Local energies for atoms coupled to cavities on an open ladder of four rungs

The bonds ⟨ij⟩ are 1–2, 1–3, 2–4, 3–4, 3–5, 4–6, 5–6, 5–7, 6–8, 7–8. N bosonic excitations hop by −Σ t(bᵢ†bⱼ + bⱼ†bᵢ). On sites 1, 2, 7 and 8 a two-level atom holds at most one, at energy δ, and elsewhere a cavity holds any number, at energy 0. Enclose the lowest eigenvalue E₀ for
  (a) N = 2; t = 1; δ = 1
  (b) N = 2; t = 1; δ = −8

Bounds are rounded outwards (lower ones down, upper ones up). Percentages come from the rounded numbers as printed.

(a) Use the symmetric wavefunction ψ of the N positions, labelled by the sites' occupations. A hop from a site with n bosons then carries a factor n. No off-diagonal element is positive, so by Perron–Frobenius some ground state is nonnegative and has every symmetry. Up to the site permutations (1 2)(3 4)(5 6)(7 8) and (1 7)(2 8)(3 5)(4 6), the amplitudes (with their weights) are ψ₁ on 11000000 (4), ψ₂ on 10100000 (8), ψ₃ on 10010000 (8), ψ₄ on 10001000 (8), ψ₅ on 10000100 (8), ψ₆ on 10000010 (4), ψ₇ on 10000001 (4), ψ₈ on 00200000 (4), ψ₉ on 00110000 (4), ψ₁₀ on 00101000 (4), ψ₁₁ on 00100100 (4). The weight w counts the configurations that share an amplitude, times N!/Π nᵢ!. H is symmetric for the squared norm Σ wψ², and ⟨H⟩ = Σ wψ(Hψ)/Σ wψ². On the amplitudes, H acts as
  (Hψ)₁ = 2ψ₁ − 2ψ₃
  (Hψ)₂ = ψ₂ − 2ψ₃ − ψ₄ − ψ₈
  (Hψ)₃ = −ψ₁ − 2ψ₂ + ψ₃ − ψ₅ − ψ₉
  (Hψ)₄ = −ψ₂ + ψ₄ − 2ψ₅ − ψ₆ − ψ₁₀
  (Hψ)₅ = −ψ₃ − 2ψ₄ + ψ₅ − ψ₇ − ψ₁₁
  (Hψ)₆ = −2ψ₄ + 2ψ₆ − 2ψ₇
  (Hψ)₇ = −2ψ₅ − 2ψ₆ + 2ψ₇
  (Hψ)₈ = −2ψ₂ − 2ψ₉ − 2ψ₁₀
  (Hψ)₉ = −2ψ₃ − 2ψ₈ − 2ψ₁₁
  (Hψ)₁₀ = −2ψ₄ − 2ψ₈ − 2ψ₁₁
  (Hψ)₁₁ = −2ψ₅ − 2ψ₉ − 2ψ₁₀
The row sums are 0, −3, −4, −4, −4, −2, −2, −6, −6, −6, −6, so E₀ ≥ −6 (Gershgorin).

For any positive ψ, the lowest level is a weighted average of the entry-by-entry ratios Hψ/ψ, as the overlap of ψ with that nonnegative ground state shows. So the least ratio is a lower bound (Barta), while ⟨H⟩ is an upper bound. ψ = (1, 1, 1, 1, 1, 1, 1, 2, 2, 2, 2) gives Hψ = (0, −4, −5, −5, −5, −2, −2, −10, −10, −10, −10), with ratios 0, −4, −5, −5, −5, −2, −2, −5, −5, −5, −5. The least gives E₀ ≥ −5, and ⟨H⟩ = (−32 − 40 − 40 − 40 − 8 − 8 − 80 − 80 − 80 − 80)/(4 + 8 + 8 + 8 + 8 + 4 + 4 + 16 + 16 + 16 + 16) = −122/27 ≤ −4.5185.

ψ = (2, 6, 6, 6, 6, 3, 3, 14, 14, 14, 14) gives Hψ = (−8, −26, −28, −29, −29, −12, −12, −68, −68, −68, −68), with ratios of about −4, −4.33, −4.67, −4.83, −4.83, −4, −4, −4.86, −4.86, −4.86, −4.86. The least gives E₀ ≥ −34/7 ≥ −4.8572, and ⟨H⟩ = (−64 − 1248 − 1344 − 1392 − 1392 − 144 − 144 − 3808 − 3808 − 3808 − 3808)/(16 + 288 + 288 + 288 + 288 + 36 + 36 + 784 + 784 + 784 + 784) = −2620/547 ≤ −4.7897.

Hence −4.8572 ≤ E₀ ≤ −4.7897, a gap of 1.4% of the trial energy's depth below the best unsymmetrized configuration (at 0). Numerically (uncertified) E₀ ≈ −4.7971, so the lower bound has 89% of the slack.

(b) Now
  (Hψ)₁ = −16ψ₁ − 2ψ₃
  (Hψ)₂ = −8ψ₂ − 2ψ₃ − ψ₄ − ψ₈
  (Hψ)₃ = −ψ₁ − 2ψ₂ − 8ψ₃ − ψ₅ − ψ₉
  (Hψ)₄ = −ψ₂ − 8ψ₄ − 2ψ₅ − ψ₆ − ψ₁₀
  (Hψ)₅ = −ψ₃ − 2ψ₄ − 8ψ₅ − ψ₇ − ψ₁₁
  (Hψ)₆ = −2ψ₄ − 16ψ₆ − 2ψ₇
  (Hψ)₇ = −2ψ₅ − 2ψ₆ − 16ψ₇
  (Hψ)₈ = −2ψ₂ − 2ψ₉ − 2ψ₁₀
  (Hψ)₉ = −2ψ₃ − 2ψ₈ − 2ψ₁₁
  (Hψ)₁₀ = −2ψ₄ − 2ψ₈ − 2ψ₁₁
  (Hψ)₁₁ = −2ψ₅ − 2ψ₉ − 2ψ₁₀
The row sums are −18, −12, −13, −13, −13, −20, −20, −6, −6, −6, −6, so E₀ ≥ −20.

ψ = (1, 1, 1, 1, 1, 6, 6, 1, 1, 1, 1) gives Hψ = (−18, −12, −13, −18, −18, −110, −110, −6, −6, −6, −6), with ratios of about −18, −12, −13, −18, −18, −18.33, −18.33, −6, −6, −6, −6. The least gives E₀ ≥ −55/3 ≥ −18.3334, and ⟨H⟩ = (−72 − 96 − 104 − 144 − 144 − 2640 − 2640 − 24 − 24 − 24 − 24)/(4 + 8 + 8 + 8 + 8 + 144 + 144 + 4 + 4 + 4 + 4) = −1484/85 ≤ −17.4588.

ψ = (1, 1, 1, 2, 2, 14, 14, 1, 1, 1, 1) gives Hψ = (−18, −13, −14, −36, −36, −256, −256, −6, −6, −8, −8), with ratios of about −18, −13, −14, −18, −18, −18.29, −18.29, −6, −6, −8, −8. The least gives E₀ ≥ −128/7 ≥ −18.2858, and ⟨H⟩ = (−72 − 104 − 112 − 576 − 576 − 14336 − 14336 − 24 − 24 − 32 − 32)/(4 + 8 + 8 + 32 + 32 + 784 + 784 + 4 + 4 + 4 + 4) = −7556/417 ≤ −18.1199.

Hence −18.2858 ≤ E₀ ≤ −18.1199, a gap of 7.8% of the trial energy's depth below the best unsymmetrized configuration (at −16). Numerically E₀ ≈ −18.2503, so the upper bound has 79% of the slack.